Choosing moments to bound the energy of 1,4-dihydro-1,4-azaborine in the Hubbard model

The molecule is C₄H₆BN, with the SMILES B1C=CNC=C1. Its six heavy atoms, numbered in that order, have one π orbital each, and the six bonds are 1–2–3–4–5–6 and 1–6. The Hamiltonian is H = −t Σ hᵢⱼ + Σ εᵢnᵢ + U Σ nᵢ↑nᵢ↓, where hᵢⱼ = Σσ (c†ᵢσ cⱼσ + h.c.) hops along a bond. Here t = 1 and U = 3, so energies are in units of t. The site energy εᵢ is 2.5 on boron 1, −3 on nitrogen 4, and 0 elsewhere.

E₀ is the lowest energy of this finite lattice model with six π electrons. Which of nine families of constraints raise a lower bound on it most cheaply?

Bounds are rounded outwards (lower ones down, upper ones up), and in the table of candidates, shares between 1.5% and 2% are rounded down. Unless stated otherwise, gaps and percentages come from the printed numbers.

The Hückel levels are −3.606, −1.047, −1, 0.952, 1 and 3.201, so six free electrons close a shell below a gap of 1.952, at a total of −11.31. With the interaction, the best determinant found, which breaks spin symmetry with |n↑ − n↓| up to 0.37, gives E₀ ≤ −5.95564, and a Lanczos vector of spin 0 over 400 determinants gives E₀ ≤ −6.61670. Their difference, 0.66106, serves as the correlation energy.

A ground state makes the matrix ⟨A†B⟩ positive semidefinite for A, B in any list of operators, and has ⟨A†(Σnᵢ − 6)⟩ = 0, so the least ⟨H⟩ under these conditions is a lower bound. The first list has 1, cᵢσ, nᵢ, nᵢ↑nᵢ↓, cᵢ↑cᵢ↓, the spins Sᵢ and their adjoints. Averaging over spin rotations and the symmetry (2↔6, 3↔5) leaves 69 unknown moments, and the bound is −9.14172. No state has the optimal moments found. They make atom 2 empty, single and double with probabilities p₀ = 0.000, p₁ = 1.000 and p₂ = 0.000, for which Cauchy–Schwarz limits √(⟨h₁₂⟩² + ⟨h₂₃⟩²) to √(8p₁)(√p₀ + √p₂) = 0.00, yet they have √(1.097² + 1.501²) = 1.86.

At atom 1 the equations of motion are
  [c₁↑, H] = 2.5c₁↑ − c₂↑ − c₆↑ + 3n₁↓c₁↑,
  [n₁↓c₁↑, H] = 5.5n₁↓c₁↑ − (n₁↓c₂↑ − S⁻₁c₂↓ + c†₂↓c₁↑c₁↓) − (n₁↓c₆↑ − S⁻₁c₆↓ + c†₆↓c₁↑c₁↓).
They suggest some of these nine candidates, each taken together with adjoints, spin-rotated images and i ↔ j:
- Hubbard operators: nᵢ↓cᵢ↑ on the 6 atoms
- bond hops: c†ᵢσ cⱼσ′ on the 6 bonds
- spin-dressed electrons: Sᶻᵢcⱼ↑ + S⁻ᵢcⱼ↓ on the 6 bonds
- pair-dressed holes: c†ⱼ↓cᵢ↑cᵢ↓ on the 6 bonds
- spin-dressed Hubbard operators: Sᶻᵢ(nⱼ↓ − ½)cⱼ↑ + S⁻ᵢ(nⱼ↑ − ½)cⱼ↓ on the 6 bonds
- distant spin dressings: Sᶻᵢcₖ↑ + S⁻ᵢcₖ↓ on the 6 pairs i, k two bonds apart
- distant charge dressings: nᵢcₖ↑ on the 6 pairs i, k two bonds apart
- four-site density matrices: ρ ⪰ 0 on the 6 connected sets of four
- stationarity conditions: ⟨[H, A†B]⟩ = 0, true of any eigenstate, for A and B of the form cᵢ↑ or nᵢ↓cᵢ↑

Each round tries every candidate left. The table gives the share of the remaining gap that it closes, and in brackets the moments that it adds. Of those that close at least 2% and a third of the round's largest share, the best per added moment is kept. A row ends when its family is kept. We stop after five rounds. Figures for sets whose bounds aren't printed use unrounded values.

candidate | round 1 | round 2 | round 3 | round 4 | round 5
Hubbard operators | 90% (25)
bond hops | 84% (74) | 10% (68) | 1% (58) | 3% (46) | 5% (46)
spin-dressed electrons | 0% (64) | 68% (79)
pair-dressed holes | 55% (59) | 11% (77) | 10% (115) | 16% (141) | 8% (183)
spin-dressed Hubbard operators | 0% (76) | 39% (79) | 34% (103) | 52% (145)
distant spin dressings | 0% (64) | 8% (72) | 44% (114)
distant charge dressings | 5% (62) | 1% (70) | 7% (122) | 9% (142) | 13% (178)
four-site density matrices | 99% (2465) | 98% (2440) | 96% (2368) | 94% (2302) | 91% (2200)
stationarity conditions | 0% (30) | 13% (21) | 1% (21) | 1.5% (21) | 1% (21)

round | added | moments | largest block | seconds for the kept set | E₀ ≥ | gap/correlation energy
1 | Hubbard operators | 94 | 8 | 0.05 | −6.86088 | 37%
2 | spin-dressed electrons | 173 | 14 | 0.1 | −6.69492 | 12%
3 | distant spin dressings | 287 | 20 | 0.2 | −6.66072 | 6.7%
4 | spin-dressed Hubbard operators | 432 | 26 | 0.3 | −6.63802 | 3.2%
5 | four-site density matrices | 2632 | 26 | 28 | −6.61871 | 0.30%

The spin-dressed electrons work together with the Hubbard operators: they raise the bound by under 0.001 in round 1, but by 0.16596 in round 2. Once the Hubbard operators are in, the gain from four-site density matrices falls from 2.494 to 0.238. Leaving one family out of the final set multiplies its gap by 3.2 (Hubbard operators), 1.43 (spin-dressed electrons), 1.24 (distant spin dressings), 1.40 (spin-dressed Hubbard operators) and 11 (four-site density matrices).

Here are some uncertified moments of the optima found, beside the symmetry-averaged trial state's. Spin correlations are left out where the energy needn't fix them yet.

moment | round 1 | round 2 | round 5 | trial state
⟨n₁⟩ | 0.367 | 0.379 | 0.357 | 0.357
⟨n₂⟩ | 1.023 | 1.044 | 1.043 | 1.043
⟨n₃⟩ | 0.961 | 0.930 | 0.930 | 0.930
⟨n₄⟩ | 1.664 | 1.675 | 1.695 | 1.696
⟨n₁↑n₁↓⟩ | 0.010 | 0.014 | 0.015 | 0.015
⟨n₂↑n₂↓⟩ | 0.134 | 0.167 | 0.173 | 0.173
⟨n₃↑n₃↓⟩ | 0.103 | 0.110 | 0.117 | 0.117
⟨n₄↑n₄↓⟩ | 0.672 | 0.685 | 0.707 | 0.707
⟨h₁₂⟩ | 0.919 | 0.920 | 0.886 | 0.885
⟨h₂₃⟩ | 1.319 | 1.397 | 1.442 | 1.443
⟨h₃₄⟩ | 0.889 | 0.872 | 0.837 | 0.836
⟨S₁·S₂⟩ | – | −0.121 | −0.103 | −0.103
⟨S₂·S₃⟩ | – | −0.376 | −0.394 | −0.395
⟨S₃·S₄⟩ | – | −0.106 | −0.090 | −0.090

The mean occupations per one-electron orbital, each rounded on its own, are:

level | round 1 | round 2 | round 5 | trial state
−3.606 | 1.972 | 1.961 | 1.962 | 1.962
−1.047 | 1.802 | 1.893 | 1.889 | 1.889
−1.000 | 1.799 | 1.821 | 1.856 | 1.857
0.952 | 0.203 | 0.104 | 0.108 | 0.108
1.000 | 0.201 | 0.177 | 0.140 | 0.138
3.201 | 0.023 | 0.044 | 0.045 | 0.045

With the multipliers checked in interval arithmetic, the families kept give −6.61871 ≤ E₀ ≤ −6.61670.